Casimir bounds for Cr₈ as a closed ladder of 4 rungs with crossed diagonals

All 8 sites are Cr³⁺ (s = 3/2). H = Σ J Sᵢ·Sⱼ over 20 bonds (model values, cm⁻¹):
J = 16 on 1–2, 1–4, 2–3, 3–4, 5–6, 5–8, 6–7, 7–8
J = 8 on 1–6, 1–8, 2–5, 2–7, 3–6, 3–8, 4–5, 4–7
J = 4 on 1–5, 2–6, 3–7, 4–8
Bound E₀, the lowest of its 65,536 energies, by splitting H into solvable pieces.

Bounds are rounded outwards (lower ones down, upper ones up). Gaps, the slack and its shares come from the printed numbers.

If H is a sum of pieces, E₀ is at least the sum of their lowest eigenvalues. S(A) sums the spins on the sites A, so S(A)² = Σ s(s+1) + 2Σ Sᵢ·Sⱼ. Two such spins of sizes a and b, coupled to c (written a ⊗ b → c), have S(A)·S(B) = [c(c+1) − a(a+1) − b(b+1)]/2. Images are under the 16 symmetries generated by (2 4)(6 8), (1 2)(3 4)(5 6)(7 8) and (1 5)(2 6)(3 7)(4 8).

Minimizing each bond, E₀ ≥ −8×16×(3/2)×(3/2 + 1) − 4×4×(3/2)×(3/2 + 1) − 8×8×(3/2)×(3/2 + 1) = −780. That would need S₁·S(2,4,5,6,8) = −5×3.75 = −18.75, below its minimum −12.75.

A star is a site with some of its neighbours. A linear program shares the couplings among stars:
  S₁·S(2,4,5,6) ≥ −(3/2)×(6 + 1) = −10.5 [16 images]
  3 S₁·S(2,4,6) ≥ −3×(3/2)×(9/2 + 1) = −24.75 [16 images]
Pairs in several pieces get their full J: 4×3 + 4×1 = 16 on 1–2; 4×1 = 4 on 1–5; 2×3 + 2×1 = 8 on 1–6 (and pairs equivalent by symmetry). So E₀ ≥ −16×10.5 − 16×24.75 = −564. No weights do better: ⟨Sᵢ·Sⱼ⟩ = −3 on 1–2, 1–4, 2–3, 3–4, 5–6, 5–8, 6–7, 7–8; −2.25 on 1–5, 1–6, 1–8, 2–5, 2–6, 2–7, 3–6, 3–7, 3–8, 4–5, 4–7, 4–8 obeys all such inequalities at this energy. But it makes S(1,2,5,6)² = 15 + 2×(−2×3 − 4×2.25) = −15, below its minimum 0.

Adding triangles and tetrahedra:
  3 S₁·S(2,4,6,8) ≥ −3×(3/2)×(6 + 1) = −31.5 [8 images]
  S(1,2,5,6)² ≥ 0; likewise S(1,4,5,8)², S(2,3,6,7)² and S(3,4,7,8)²
  4 S₁·S(2,4) ≥ −4×(3/2)×(3 + 1) = −24 [8 images]
Pairs in several pieces get their full J: 2×4 + 2×3 + 2 = 16 on 1–2; 2×2 = 4 on 1–5; 2×3 + 2 = 8 on 1–6 (and pairs equivalent by symmetry). Subtract the squares' s(s+1) terms, 16×3.75 = 60. So E₀ ≥ −8×31.5 − 8×24 − 60 = −504. Bicliques such as S(1,3,5,7)·S(2,4,6,8) gain nothing.

S(A)², S(B)² and S(A)·S(B) commute, so mixed pieces are solvable too, bonded or not:
  4 S(1,5)·S(2,4,6,8) + 2 S(1,5)² is least at 3 ⊗ 6 → 3: 4×(−21) + 2×12 = −60 [4 images]
  4 S₁·S(2,4) ≥ −4×(3/2)×(3 + 1) = −24 [8 images]
Pairs in several pieces get their full J: 4×4 = 16 on 1–2; 2×4 = 8 on 1–6 (and pairs equivalent by symmetry). Subtract the squares' s(s+1) terms, 16×3.75 = 60. So E₀ ≥ −4×60 − 8×24 − 60 = −492.

Any state's mean energy bounds E₀ from above. A collinear state with 2, 4, 6, 8 down frustrates 1–5, 2–6, 3–7, 4–8 and gives −8×36 − 8×18 + 4×9 = −396. In a coupled state Sᵢ acts as gᵢS(A) (projection theorem), with g = 1 at first. Joining A to B adds the energy K times the product S(A)·S(B), where K = Σ J gᵢgⱼ over the bonds between them:
  Align S(1,3,5,7) to 6: g = 1/4, inner bonds 2×4×2.25 = 18.
  Align S(2,4,6,8) to 6: g = 1/4, inner bonds 2×4×2.25 = 18.
  S(1,3,5,7) with S(2,4,6,8), 6 ⊗ 6 → 0: product (0 − 42 − 42)/2 = −42, K = 8×16×(1/4)×(1/4) + 8×8×(1/4)×(1/4) = 12, energy −504.
So E₀ ≤ 2×18 − 504 = −468, with S = 0.

method | certified E₀ | relative gap to −473.92
20 bonds | ≥ −780.00 | 65%
+ 208 stars | ≥ −564.00 | 19%
+ 20 triangles and tetrahedra | ≥ −504.00 | 6.3%
+ 129 bicliques | ≥ −504.00 | 6.3%
12 pieces as above | ≥ −492.00 | 3.8%
SDP, ⟨O†O⟩ ≥ 0 for O linear in the spins (5 moments, <0.1 s) | ≥ −660.01 | 39%
SDP, O quadratic (49 moments, <0.1 s) | ≥ −474.33 | 0.087%
collinear | ≤ −396.00 | 16%
coupled | ≤ −468.00 | 1.2%
matrix-product state (44 multiplets kept, S = 0, 0.5 s) | ≤ −473.92 | 0

Uncertified ⟨Sᵢ·Sⱼ⟩, averaged over images, in the matrix-product state (coupled state in brackets): −2.78 (−2.63) on 1–2, 2.17 (2.25) on 1–5, −2.39 (−2.63) on 1–6. The last split's slack, −473.92 + 492 = 18.08, divides among its pieces by how far their means in that state (from unrounded correlations) exceed their minima:
piece | mean | minimum | share with images
4 S₁·S(2,4) | −22.23 | −24 | 78%
4 S(1,5)·S(2,4,6,8) + 2 S(1,5)² | −59.03 | −60 | 21%
Rounding makes the shares total 99%.